Anderson's cluster bound for the quantum Blume–Capel model on the infinite pyrochlore lattice

Each site is bonded to its six nearest neighbours. For spins 1, H = Σ J SᵢᶻSⱼᶻ + Σ D (Sᵢᶻ)² − Σ h Sᵢˣ. Enclose the ground-state energy per site, e₀, for
  J = −1; D = 1; h = 4

Bounds are rounded outwards (lower ones down, upper ones up). Percentages come from the rounded numbers as printed.

The lattice contains a tetrahedron, with bonds 1–2, 1–3, 1–4, 2–3, 2–4, 3–4. Let K be the same model on this cluster, with J = −2; D = 1; h = 4. Its couplings total ΣJ = −12, ΣD = 4, Σh = 16, which is what H has for 4 sites, counting half of each bond at a site. The lattice's symmetries reach every site and every bond, so all copies of K add up to a multiple of H. Hence e₀ is at least K's lowest level divided by that number of sites.

To avoid roots, write each coefficient as ψ times √2 for every site with Sᶻ = 0. No off-diagonal element is positive, so by Perron–Frobenius some ground state is nonnegative and has every symmetry. Up to the site permutations (1 2 3 4) and (1 2), and flipping all spins, the amplitudes (with their weights) are ψ₁ on ↑↑↑↑ (2), ψ₂ on ↑↑↑0 (16), ψ₃ on ↑↑↑↓ (8), ψ₄ on ↑↑00 (48), ψ₅ on ↑↑0↓ (48), ψ₆ on ↑↑↓↓ (6), ψ₇ on ↑000 (64), ψ₈ on ↑00↓ (48), ψ₉ on 0000 (16). The weight w counts the configurations that share an amplitude, times 2 for each site with Sᶻ = 0. K is symmetric for the squared norm Σ wψ², and ⟨K⟩ = Σ wψ(Kψ)/Σ wψ². On the amplitudes, K acts as
  (Kψ)₁ = −8ψ₁ − 16ψ₂
  (Kψ)₂ = −2ψ₁ − 3ψ₂ − 2ψ₃ − 12ψ₄
  (Kψ)₃ = −4ψ₂ + 4ψ₃ − 12ψ₅
  (Kψ)₄ = −4ψ₂ − 4ψ₅ − 8ψ₇
  (Kψ)₅ = −2ψ₃ − 4ψ₄ + 5ψ₅ − 2ψ₆ − 8ψ₈
  (Kψ)₆ = −16ψ₅ + 8ψ₆
  (Kψ)₇ = −6ψ₄ + ψ₇ − 6ψ₈ − 4ψ₉
  (Kψ)₈ = −8ψ₅ − 8ψ₇ + 4ψ₈
  (Kψ)₉ = −16ψ₇
For any positive ψ, the lowest level is a weighted average of the entry-by-entry ratios Kψ/ψ, as the overlap of ψ with that nonnegative ground state shows. So the least ratio is a lower bound (Barta). ψ = (68, 31, 13, 18, 10, 7, 14, 10, 15) gives Kψ = (−1040, −471, −192, −276, −142, −104, −214, −152, −224), so e₀ ≥ (−46/3)/4 = −23/6 ≥ −3.8334.

For an upper bound, give every site the unnormalized amplitudes (7, 4√2, 2) on ↑, 0, ↓, with ⟨Sᶻ⟩ = 9/17, ⟨(Sᶻ)²⟩ = 53/85 and ⟨Sˣ⟩ = 72/85. With 3 bonds per site, e₀ ≤ −3·(9/17)·(9/17) + 53/85 − 4·(72/85) = −1042/289 ≤ −3.6055.

Hence −3.8334 ≤ e₀ ≤ −3.6055, a gap of 5.3% of the trial energy's depth below the spectrum's mean (at 2/3).